Casimir bounds for spins 1/2 on a butterfly with four outer sites

All 8 sites have spin s = 1/2. H = Σ J Sᵢ·Sⱼ over 13 bonds:
J = 4 on 1–5, 1–6, 2–7, 2–8
J = 2 on 1–3, 1–4, 2–3, 2–4
J = 1 on 1–2, 3–5, 3–7, 4–6, 4–8
Bound E₀, the lowest of its 256 energies, by splitting H into solvable pieces.

Bounds are rounded outwards (lower ones down, upper ones up). Gaps, the slack and its shares come from the printed numbers.

If H is a sum of pieces, E₀ is at least the sum of their lowest eigenvalues. S(A) sums the spins on the sites A, so S(A)² = Σ s(s+1) + 2Σ Sᵢ·Sⱼ. Two such spins of sizes a and b, coupled to c (written a ⊗ b → c), have S(A)·S(B) = [c(c+1) − a(a+1) − b(b+1)]/2. Images are under the 4 symmetries generated by (3 4)(5 6)(7 8) and (1 2)(5 7)(6 8).

Minimizing each bond, E₀ ≥ −5×(1/2)×(1/2 + 1) − 4×2×(1/2)×(1/2 + 1) − 4×4×(1/2)×(1/2 + 1) = −21.75. That would need S₁·S(2…6) = −5×0.75 = −3.75, below its minimum −1.75.

A star is a site with some of its neighbours. A linear program shares the couplings among stars:
  0.25 S₁·S(2,3,5,6) ≥ −0.25×(1/2)×(2 + 1) = −0.375; likewise S₁·S(2,4,5,6), S₂·S(1,3,7,8) and S₂·S(1,4,7,8)
  1.75 S₁·S(3,5,6) ≥ −1.75×(1/2)×(3/2 + 1) = −2.1875; likewise S₁·S(4,5,6), S₂·S(3,7,8) and S₂·S(4,7,8)
  S₃·S(5,7) ≥ −(1/2)×(1 + 1) = −1; likewise S₄·S(6,8)
Pairs in several pieces get their full J: 4×0.25 = 1 on 1–2; 1.75 + 0.25 = 2 on 1–3; 2×1.75 + 2×0.25 = 4 on 1–5 (and pairs equivalent by symmetry). So E₀ ≥ −4×0.375 − 4×2.1875 − 2×1 = −12.25. No weights do better: ⟨Sᵢ·Sⱼ⟩ = −0.25 on 1–2, 1–3, 1–4, 2–3, 2–4; −0.5 on 1–5, 1–6, 2–7, 2–8, 3–5, 3–7, 4–6, 4–8 obeys all such inequalities at this energy. But it makes S(1,3,5)² = 2.25 + 2×(−0.25 − 2×0.5) = −0.25, below its minimum 0.75.

Adding triangles:
  0.5 S₁·S(2…6) ≥ −0.5×(1/2)×(5/2 + 1) = −0.875; likewise S₂·S(1,3,4,7,8)
  0.5 S₁·S(3,4,5,6) ≥ −0.5×(1/2)×(2 + 1) = −0.75; likewise S₂·S(3,4,7,8)
  2 S₁·S(5,6) ≥ −2×(1/2)×(1 + 1) = −2; likewise S₂·S(7,8)
  0.5 S(1,3,5)² ≥ 0.5×(1/2)×(3/2) = 0.375; likewise S(1,4,6)², S(2,3,7)² and S(2,4,8)²
Pairs in several pieces get their full J: 2×0.5 = 1 on 1–2; 1 + 2×0.5 = 2 on 1–3; 2 + 1 + 2×0.5 = 4 on 1–5 (and pairs equivalent by symmetry). Subtract the squares' s(s+1) terms, 6×0.75 = 4.5. So E₀ ≥ −2×0.875 − 2×0.75 − 2×2 + 4×0.375 − 4.5 = −10.25. Bicliques such as S(1,2)·S(3,4) gain nothing.

S(A)², S(B)² and S(A)·S(B) commute, so mixed pieces are solvable too, bonded or not:
  (1/4) S₁·S(2,3,5,6) + (1/32) S(2,3,5,6)² is least at 1/2 ⊗ 2 → 3/2: (1/4)×(−3/2) + (1/32)×6 = −3/16 [4 images]
  (25/16) S₁·S(3,5,6) + (25/96) S(3,5,6)² is least at 1/2 ⊗ 3/2 → 1: (25/16)×(−5/4) + (25/96)×(15/4) = −125/128 [4 images]
  (1/4) S₁·S(5,6) ≥ −(1/4)×(1/2)×(1 + 1) = −1/4; likewise S₂·S(7,8)
  (1/16) S(1,3,5)² ≥ (1/16)×(1/2)×(3/2) = 3/64; likewise S(1,4,6)², S(2,3,7)² and S(2,4,8)²
  −(7/12) S₅·S(4,6) + (7/48) S(4,6)² is least at 1/2 ⊗ 1 → 3/2: −(7/12)×(1/2) + (7/48)×2 = 0 [4 images]
  −(1/8) S₁·S₇ ≥ −(1/8)×(1/2)×(1/2) = −1/32; likewise S₁·S₈, S₂·S₅ and S₂·S₆
Pairs in several pieces get their full J: 4×1/4 = 1 on 1–2; 25/16 + 1/4 + 1/8 + 1/16 = 2 on 1–3; 2×25/16 + 3×1/4 + 1/8 = 4 on 1–5; 2×1/16 − 1/8 = 0 on 1–7; 25/48 + 7/24 + 1/8 + 1/16 = 1 on 3–5; 25/48 + 1/16 − 7/12 = 0 on 3–6; 2×25/48 + 2×1/16 − 2×7/12 = 0 on 5–6 (and pairs equivalent by symmetry). Subtract the squares' s(s+1) terms, (133/24)×(3/4) = 133/32. So E₀ ≥ −4×3/16 − 4×125/128 − 2×1/4 + 4×3/64 − 4×1/32 − 133/32 = −37/4.

Any state's mean energy bounds E₀ from above. A collinear state with 3…8 down frustrates 1–2, 3–5, 3–7, 4–6, 4–8 and gives −4×1 − 4×0.5 + 5×0.25 = −4.75. In a coupled state Sᵢ acts as gᵢS(A) (projection theorem), with g = 1 at first. Joining A to B adds the energy K times the product S(A)·S(B), where K = Σ J gᵢgⱼ over the bonds between them:
  Align S(3,4) to 1: g = 1/2.
  Align S(5,6) to 1: g = 1/2.
  Align S(7,8) to 1: g = 1/2.
  S₂ with S(7,8), 1/2 ⊗ 1 → 1/2: product (0.75 − 0.75 − 2)/2 = −1, K = 2×4×(1/2) = 4, energy −4; g scales by (0.75 − 1)/0.75 = −1/3 and 4/3.
  S(2,7,8) with S(3,4), 1/2 ⊗ 1 → 1/2: product (0.75 − 0.75 − 2)/2 = −1, K = 2×2×(−1/3)×(1/2) + 2×1×(1/2)×(2/3) = 0, energy 0; g scales by (0.75 − 1)/0.75 = −1/3 and 4/3.
  S(2,3,4,7,8) with S(5,6), 1/2 ⊗ 1 → 3/2: product (3.75 − 0.75 − 2)/2 = 0.5, K = 2×1×(1/2)×(2/3) = 2/3, energy 1/3; g scales by (0.75 + 0.5)/3.75 = 1/3 and 2/3.
  S₁ with S(2…8), 1/2 ⊗ 3/2 → 1: product (2 − 0.75 − 3.75)/2 = −1.25, K = 1×(1/27) + 2×2×(2/9) + 2×4×(1/3) = 97/27, energy −485/108.
So E₀ ≤ −4 + 1/3 − 485/108 = −881/108, with S = 1.

method | certified E₀ | relative gap to −8.4856
13 bonds | ≥ −21.7500 | 156%
+ 78 stars | ≥ −12.2500 | 44%
+ 6 triangles | ≥ −10.2500 | 21%
+ 5 bicliques | ≥ −10.2500 | 21%
22 pieces as above | ≥ −9.2500 | 9.0%
SDP, ⟨O†O⟩ ≥ 0 for O linear in the spins (10 moments, <0.1 s) | ≥ −14.3582 | 69%
SDP, O quadratic (73 moments, <0.1 s) | ≥ −8.5645 | 0.93%
collinear | ≤ −4.7500 | 44%
coupled | ≤ −8.1574 | 3.9%
diagonalization (blocks ≤ 28, <0.1 s) | −8.4857 to −8.4856 | 0

Uncertified ⟨Sᵢ·Sⱼ⟩, averaged over images, in the ground state (coupled state in brackets): −0.079 (−0.046) on 1–2, −0.122 (−0.056) on 1–3, −0.475 (−0.458) on 1–5, 0.042 (−0.083) on 3–5. The last split's slack, −8.4856 + 9.25 = 0.7644, divides among its pieces by how far their means in that state (from unrounded correlations) exceed their minima:
piece | mean | minimum | share with images
1.5625 S₁·S(3,5,6) + (25/96) S(3,5,6)² | −0.9046 | −125/128 | 38%
−(7/12) S₅·S(4,6) + (7/48) S(4,6)² | 0.049 | 0 | 26%
0.25 S₁·S(2,3,5,6) + (1/32) S(2,3,5,6)² | −0.160 | −0.1875 | 14%
0.0625 S(1,3,5)² | 0.071 | 3/64 | 13%
−0.125 S₁·S₇ | −0.0195 | −1/32 | 6%
0.25 S₁·S(5,6) | −0.237 | −0.25 | 3%

Diagonalization finds S = 1 for the ground state. It puts other total spins, led by 0, above −8.4058, so at least 0.0798 higher.